Certifying the spin gap of an acyclic C₉H₁₁ radical in the extended Hubbard model

The molecule is C₉H₁₁, with the SMILES [CH2]C(=C)C(C=C)=CC=C. Its nine carbons, numbered in that order, have one π orbital each, and the eight bonds are 1–2–3, 4–5–6, 7–8–9, 2–4 and 4–7. The Hamiltonian is H = −t Σ hᵢⱼ + U Σ nᵢ↑nᵢ↓ + V Σ (nᵢ − 1)(nⱼ − 1), where hᵢⱼ = Σσ (c†ᵢσ cⱼσ + h.c.) hops along a bond. Here t = 1, U = 3 and V = 0.5 on the bonds, so energies are in units of t.

For nine π electrons in this finite lattice model, E(S) is the lowest energy with total spin S. Which spin lies lowest, and by how much?

Bounds are rounded outwards (lower ones down, upper ones up). Gaps and percentages come from the rounded numbers.

The Hückel levels are ±2.119, ±1.414, ±1.159, ±0.407 and 0, so nine free electrons leave an open shell, with one in the orbital at 0. That level is spanned by |1⟩ − |3⟩. Atoms 1, 3, 4, 6 and 8 form one sublattice, against four in the other, so Ovchinnikov's rule suggests S = 1/2. The table has the first four of the five possible spins.

S | multiplets | free electrons | E(S) ≤ (numerical eigenvector)
1/2 | 8,820 | −10.20 | −6.010
3/2 | 5,760 | −9.38 | −5.544
5/2 | 1,215 | −7.07 | −4.161
7/2 | 80 | −4.24 | −2.507

The trial states suggest Δ = E(3/2) − E(1/2) ≈ 0.466, but a positive lower bound on Δ needs a lower bound on E(3/2) above −6.010. We minimize ⟨H⟩ over moments for which ⟨A†B⟩ is a positive semidefinite matrix, and verify the dual solution in interval arithmetic. The sector enters as ⟨A†Z⟩ = 0 for Z = Σnᵢ − 9 and the total Sᶻ − S and S⁺, which annihilate a multiplet's top state. Moments are averaged over particle–hole conjugation and the symmetry (1↔3). Rung 0 draws A and B from 1, cᵢσ, nᵢ, nᵢ↑nᵢ↓, cᵢ↑cᵢ↓ and the spins Sᵢ, and each later rung adds a family, all together with adjoints, spin-rotated images and i ↔ j.

rung | added | moments | seconds | E(1/2) ≥ | E(3/2) ≥ | Δ ≥ | Δ ≤
0 | – | 247 and 247 | 0.2 | −10.200 | −9.385 | −3.375 | 4.656
1 | nᵢ↓cᵢ↑ on the 9 atoms | 333 and 333 | 0.3 | −7.018 | −6.387 | −0.377 | 1.474
2 | c†c and cc on all 36 pairs (the D, Q and G conditions) | 1957 and 1957 | 23 | −6.137 | −5.618 | 0.392 | 0.593
3 | Sᶻᵢcⱼ↑ + S⁻ᵢcⱼ↓ on the 8 bonds | 2122 and 2122 | 27 | −6.113 | −5.612 | 0.398 | 0.569
4 | nᵢcⱼ↑ on the 8 bonds | 2414 and 2414 | 31 | −6.095 | −5.599 | 0.411 | 0.551
5 | c†ⱼ↓cᵢ↑cᵢ↓ on the 8 bonds | 2818 and 2818 | 43 | −6.073 | −5.590 | 0.420 | 0.529
6 | Sᶻᵢcₖ↑ + S⁻ᵢcₖ↓ on the 9 pairs i, k two bonds apart | 3417 and 3417 | 61 | −6.056 | −5.583 | 0.427 | 0.512

Rung 2 is the first to prove Δ > 0, and the last bracket is 18% as wide as the expected gap. For the other spins, rung 1 without the condition on S⁺ gives E(S) ≥ −4.993 for all S ≥ 5/2. So the ground state is a doublet, as the sublattice count suggested, and these bounds put every other spin at least 0.427 higher. The differences of each rung's two lower bounds, 0.631, 0.519, 0.501, 0.496, 0.483 and 0.473 from rung 1 on, are only estimates. At rung 3, a rotation-invariant mixture with only ⟨S²⟩ ≥ 15/4 has 868 moments and gives E(3/2) ≥ −5.867, a loss of 0.255. Keeping Sᶻ = 3/2 but dropping the condition on S⁺ gives −5.613, a loss of 0.001.

Some uncertified moments at rung 6, beside the symmetry-averaged trial states', are:

moment | S = 1/2, optimum | S = 1/2, trial | S = 3/2, optimum | S = 3/2, trial
⟨Sᶻ₁⟩ | 0.287 | 0.298 | 0.343 | 0.347
⟨Sᶻ₂⟩ | −0.080 | −0.085 | −0.094 | −0.102
⟨Sᶻ₄⟩ | 0.037 | 0.036 | 0.179 | 0.195
⟨Sᶻ₅⟩ | −0.016 | −0.015 | −0.035 | −0.055
⟨Sᶻ₆⟩ | 0.030 | 0.024 | 0.262 | 0.261
⟨Sᶻ₇⟩ | −0.036 | −0.041 | 0.193 | 0.198
⟨Sᶻ₈⟩ | 0.017 | 0.017 | −0.019 | −0.027
⟨Sᶻ₉⟩ | −0.026 | −0.032 | 0.327 | 0.335
⟨h₁₂⟩ | 1.135 | 1.148 | 1.072 | 1.080
⟨h₂₄⟩ | 0.717 | 0.681 | 0.855 | 0.849
⟨h₄₅⟩ | 0.800 | 0.770 | 1.081 | 1.083
⟨h₄₇⟩ | 1.295 | 1.326 | 0.648 | 0.599
⟨h₅₆⟩ | 1.522 | 1.550 | 1.219 | 1.257
⟨h₇₈⟩ | 0.891 | 0.853 | 1.279 | 1.302
⟨h₈₉⟩ | 1.475 | 1.514 | 1.048 | 1.044
electrons per orbital at −1.159 | 1.859 | 1.859 | 1.818 | 1.830
electrons per orbital at −0.407 | 1.693 | 1.719 | 1.056 | 1.043
electrons per orbital at 0.000 | 1.000 | 1.000 | 1.000 | 1.000
electrons per orbital at 0.407 | 0.307 | 0.281 | 0.944 | 0.957
electrons per orbital at 1.159 | 0.141 | 0.141 | 0.182 | 0.170

For other values of V the first rungs give these lower bounds on Δ.

V | E(1/2) ≤ | E(3/2) ≤ | difference | rung 1 | rung 2 | rung 3 | rung 4
0 | −5.525 | −5.109 | 0.416 | 0.038 | 0.330 | 0.347 | 0.357
0.375 | −5.881 | −5.430 | 0.451 | −0.258 | 0.376 | 0.384 | 0.396
0.75 | −6.284 | −5.787 | 0.497 | −0.649 | 0.427 | 0.430 | 0.442
1.5 | −7.300 | −6.641 | 0.659 | −1.812 | 0.578 | 0.578 | 0.581
3 | −12.275 | −9.515 | 2.760 | −3.450 | 1.966 | 1.966 | 2.145